Choosing moments to bound the energy of a C₁₃H₁₃ radical with one hexagon in the Hubbard model

The molecule is C₁₃H₁₃, with the SMILES [CH2]C=Cc1cc(C=C)cc(C=C)c1. Its 13 carbons, numbered in that order, have one π orbital each, and the 13 bonds are 1–2–…–8, 9–10–11–12, 4–13, 6–9 and 10–13. The Hamiltonian is H = −t Σ hᵢⱼ + U Σ nᵢ↑nᵢ↓, where hᵢⱼ = Σσ (c†ᵢσ cⱼσ + h.c.) hops along a bond. Here t = 1 and U = 4, so energies are in units of t.

E₀ is the lowest energy of this finite lattice model with 13 π electrons. Which of nine families of constraints raise a lower bound on it most cheaply?

Bounds are rounded outwards (lower ones down, upper ones up). Unless stated otherwise, gaps and percentages come from the printed numbers.

The Hückel levels are ±2.293, ±1.701, ±1.618, ±1.133, ±0.750, ±0.618 and 0, so 13 free electrons leave an open shell, with one in the orbital at 0, at a total of −16.23. With the interaction, the best determinant found gives E₀ ≤ −6.033, and a matrix-product state of bond dimension 200 gives E₀ ≤ −7.461. Their difference, 1.428, serves as the correlation energy.

A ground state chosen with total Sᶻ = ½ makes the matrix ⟨A†B⟩ positive semidefinite for A, B in any list of operators, and has ⟨A†(Σnᵢ − 13)⟩ = ⟨A†(Sᶻ − ½)⟩ = 0, so the least ⟨H⟩ under these conditions is a lower bound. The first list has 1, cᵢσ, nᵢ, nᵢ↑nᵢ↓, cᵢ↑cᵢ↓, the spins Sᵢ and their adjoints. Averaging over particle–hole conjugation and the symmetry (5↔13, 6↔10, 7↔11, 8↔12) leaves 382 unknown moments, and the bound is −16.228, which up to rounding is no better than dropping the interaction. No state has the optimal moments found. They make atom 7 empty, single and double with probabilities p₀ = 0.000, p₁ = 1.000 and p₂ = 0.000, for which Cauchy–Schwarz limits √(⟨h₆₇⟩² + ⟨h₇₈⟩²) to √(8p₁)(√p₀ + √p₂) = 0.00, yet they have √(0.806² + 1.826²) = 2.00.

At atom 4 the equations of motion are
  [c₄↑, H] = −c₃↑ − c₅↑ − c₁₃↑ + 4n₄↓c₄↑,
  [n₄↓c₄↑, H] = 4n₄↓c₄↑ − (n₄↓c₃↑ − S⁻₄c₃↓ + c†₃↓c₄↑c₄↓) − (n₄↓c₅↑ − S⁻₄c₅↓ + c†₅↓c₄↑c₄↓) − (n₄↓c₁₃↑ − S⁻₄c₁₃↓ + c†₁₃↓c₄↑c₄↓).
They suggest some of these nine candidates, each taken together with adjoints, spin-rotated images and i ↔ j:
- Hubbard operators: nᵢ↓cᵢ↑ on the 13 atoms
- bond hops: c†ᵢσ cⱼσ′ on the 13 bonds
- bond pairs: cᵢσ cⱼσ′ on the 13 bonds
- spin-dressed electrons: Sᶻᵢcⱼ↑ + S⁻ᵢcⱼ↓ on the 13 bonds
- pair-dressed holes: c†ⱼ↓cᵢ↑cᵢ↓ on the 13 bonds
- exchange operators: Sᵢ·Sⱼ on the 13 bonds
- spin twists: Sᵢ×Sⱼ on the 13 bonds
- distant spin dressings: Sᶻᵢcₖ↑ + S⁻ᵢcₖ↓ on the 16 pairs i, k two bonds apart
- three-site density matrices: ρ ⪰ 0 on the 16 connected triples

Each round tries every candidate left. The table gives the share of the remaining gap that it closes, and in brackets the moments that it adds. Of those that close at least 2% and a third of the round's largest share, the best per added moment is kept. A row ends when its family is kept, and too large means over 3500 moments. We stop after six rounds. Figures for sets whose bounds aren't printed use unrounded values.

candidate | round 1 | round 2 | round 3 | round 4 | round 5 | round 6
Hubbard operators | 88% (134)
bond hops | 85% (558) | 6% (542) | 15% (496) | 10% (640) | 3% (582) | 5% (516)
bond pairs | 57% (221) | 0% (205) | 0% (195) | 0% (195) | 0% (195) | 2% (157)
spin-dressed electrons | 0% (353) | 55% (481)
pair-dressed holes | 55% (319) | 7% (455) | 4% (733) | 4% (733) | 3% (1049) | too large
exchange operators | 0% (195) | 0% (195) | <0.1% (195) | 0.2% (167) | 0.2% (147) | 0.1% (129)
spin twists | 0% (172) | 0% (172) | 17% (162)
distant spin dressings | 0% (444) | 26% (598) | 43% (992) | 33% (974)
three-site density matrices | 79% (846) | 28% (794) | 32% (674) | 19% (636) | 8% (600)

round | added | moments | largest block | seconds for the kept set | E₀ ≥ | gap/correlation energy
1 | Hubbard operators | 516 | 18 | 0.2 | −8.517 | 74%
2 | spin-dressed electrons | 997 | 34 | 0.9 | −7.933 | 33%
3 | spin twists | 1159 | 34 | 1.4 | −7.854 | 28%
4 | distant spin dressings | 2133 | 52 | 6.3 | −7.725 | 18%
5 | three-site density matrices | 2733 | 52 | 14 | −7.704 | 17%
6 | bond pairs | 2890 | 52 | 17 | −7.699 | 17%

The spin-dressed electrons work together with the Hubbard operators: they raise the bound by under 0.001 in round 1, but by 0.584 in round 2. Once the Hubbard operators are in, the gain from bond hops falls from 7.489 to 0.060. Leaving one family out of the final set multiplies its gap by 1.80 (Hubbard operators), 1.95 (spin-dressed electrons), 1.02 (spin twists), 1.30 (distant spin dressings), 1.11 (three-site density matrices) and 1.02 (bond pairs).

Here are some uncertified moments of the optima found, beside the symmetry-averaged trial state's. Spin correlations are left out where the energy needn't fix them yet.

moment | round 1 | round 2 | round 6 | trial state
⟨n₁↑n₁↓⟩ | 0.056 | 0.060 | 0.063 | 0.064
⟨n₂↑n₂↓⟩ | 0.101 | 0.100 | 0.102 | 0.102
⟨n₃↑n₃↓⟩ | 0.081 | 0.088 | 0.089 | 0.088
⟨n₄↑n₄↓⟩ | 0.116 | 0.120 | 0.125 | 0.130
⟨n₅↑n₅↓⟩ | 0.081 | 0.094 | 0.100 | 0.107
⟨h₁₂⟩ | 1.175 | 1.107 | 1.107 | 1.133
⟨h₂₃⟩ | 1.026 | 0.996 | 0.964 | 0.932
⟨h₃₄⟩ | 0.900 | 0.848 | 0.833 | 0.771
⟨h₄₅⟩ | 0.955 | 0.942 | 0.947 | 0.952
⟨h₅₆⟩ | 0.959 | 0.980 | 1.008 | 1.011
⟨S₁·S₂⟩ | – | −0.432 | −0.423 | −0.439
⟨S₂·S₃⟩ | – | −0.357 | −0.321 | −0.301
⟨S₃·S₄⟩ | – | −0.263 | −0.228 | −0.195
⟨S₄·S₅⟩ | – | −0.311 | −0.256 | −0.265

The mean occupations per one-electron orbital, each rounded on its own, are:

level | round 1 | round 2 | round 6 | trial state
−2.293 | 1.923 | 1.871 | 1.855 | 1.860
−1.701 | 1.856 | 1.822 | 1.815 | 1.800
−1.618 | 1.846 | 1.818 | 1.815 | 1.798
−1.133 | 1.739 | 1.734 | 1.738 | 1.724
−0.750 | 1.579 | 1.645 | 1.669 | 1.668
−0.618 | 1.501 | 1.593 | 1.624 | 1.642
0.000 | 1.000 | 1.000 | 1.000 | 1.000
0.618 | 0.499 | 0.406 | 0.376 | 0.358
0.750 | 0.421 | 0.355 | 0.331 | 0.332
1.133 | 0.261 | 0.266 | 0.262 | 0.276
1.618 | 0.154 | 0.182 | 0.185 | 0.202
1.701 | 0.144 | 0.178 | 0.185 | 0.200
2.293 | 0.077 | 0.129 | 0.145 | 0.140

With the multipliers checked in interval arithmetic, the families kept give −7.699 ≤ E₀ ≤ −7.461. For other values of U, here is the bracket with the first list and Hubbard operators, and the share of it that one more family closes.

U | 1 | 2 | 8 | 16
E₀ ≤ | −13.304 | −10.890 | −4.237 | −2.203
E₀ ≥ | −13.476 | −11.398 | −5.422 | −3.012
bond hops | 4% | 6% | 3% | 2%
bond pairs | 0% | 0% | <0.1% | 0.2%
spin-dressed electrons | 57% | 58% | 56% | 59%
pair-dressed holes | 17% | 12% | 5% | 3%
exchange operators | 0% | 0% | 0% | 0%
spin twists | 0% | 0% | 0% | 0%
distant spin dressings | 39% | 34% | 18% | 9%
three-site density matrices | 24% | 26% | 36% | 46%